A wire with seven sharp bends

A hard-walled strip of width 1 has mitred corners. Its centre line comes from infinity, turns 120° left at A, runs 1.5, turns 60° left at B, runs 3, turns 90° right at C, runs 3.5, turns 75° right at D, runs 1, turns 30° left at E, runs 3.5, turns 135° left at F, runs 4.5, turns 105° right at G, and goes on for ever. Bound the eigenvalues λₙ of −∇² below the continuum's edge π².

Bounds are rounded outwards (lower ones down, upper ones up), and the sector's radius is rounded down. Gaps and binding energies come from the printed numbers.

A 45° sector of radius 2.613 fits into the outer corner at F, out to the inner corner. The first zero of J₄ is below 7.589, so λ₁ ≤ (7.589/2.613)² ≤ 8.436, which is already below the edge.

Let the two leads start 1/4 beyond the first and last inner corners. Cut each lead off. A hard wall at the cut raises the levels. A Robin wall with the coefficient κ = √(t − ε), where t is that lead's threshold, can only lower any level that lies below the energy ε. With ε at the edge, finite elements (Lehmann–Goerisch from below, Ritz from above) bracket the count:

lead kept, in widths | Robin levels ≥ | hard levels ≤ | count | time
0 | 6.976, 7.438, 8.175, 9.155, 9.543, 10.50 | 6.979, 8.425, 9.164, 9.482, 9.547, 10.64 | 5 | 1.1 s
1/2 | 6.976, 7.735, 8.483, 9.155, 9.543, 10.48 | 6.979, 7.967, 8.871, 9.160, 9.546, 10.58 | 5 | 1.0 s
3/2 | 6.976, 7.831, 8.624, 9.156, 9.544, 10.34 | 6.979, 7.853, 8.669, 9.159, 9.545, 10.53 | 5 | 0.8 s

Putting ε at each level gives the lower bounds below, and trial tails that decay at the rate κ give the upper ones. Binding is the edge minus the upper bound.

n | κ | lower | upper | binding/edge | gap/binding
1 | 1.7 | 6.97749 | 6.97789 | 29.3% | 0.014%
2 | 1.422 | 7.831 | 7.845 | 20.5% | 0.69%
3 | 1.105 | 8.6453 | 8.6472 | 12.4% | 0.16%
4 | 0.8435 | 9.15741 | 9.15771 | 7.21% | 0.042%
5 | 0.5699 | 9.54451 | 9.54470 | 3.29% | 0.058%

So exactly five levels lie below the edge. By the same method, a lone bend has its lowest level in [9.8597, 9.8599] at 30°, [9.7195, 9.7199] at 60°, [9.5159, 9.5166] at 75°, [9.1690, 9.1702] at 90°, [8.6429, 8.6454] at 105°, [7.9131, 7.9186] at 120° and [6.9769, 6.9784] at 135°. So by the upper bounds λ₁ binds 1.00 times as strongly as the sharpest bend alone. The table gives the trial probabilities (uncertified).

n | AB | BC | CD | DE | EF | FG | both ends
1 | <0.1% | <0.1% | <0.1% | <0.1% | 50.0% | 50.0% | <0.1%
2 | 48.7% | 4.2% | <0.1% | <0.1% | <0.1% | <0.1% | 47.1%
3 | <0.1% | <0.1% | <0.1% | <0.1% | 0.1% | 49.7% | 50.2%
4 | 0.2% | 45.3% | 51.7% | 2.0% | 0.5% | <0.1% | 0.3%
5 | 0.1% | 6.5% | 40.2% | 36.1% | 16.8% | 0.2% | 0.1%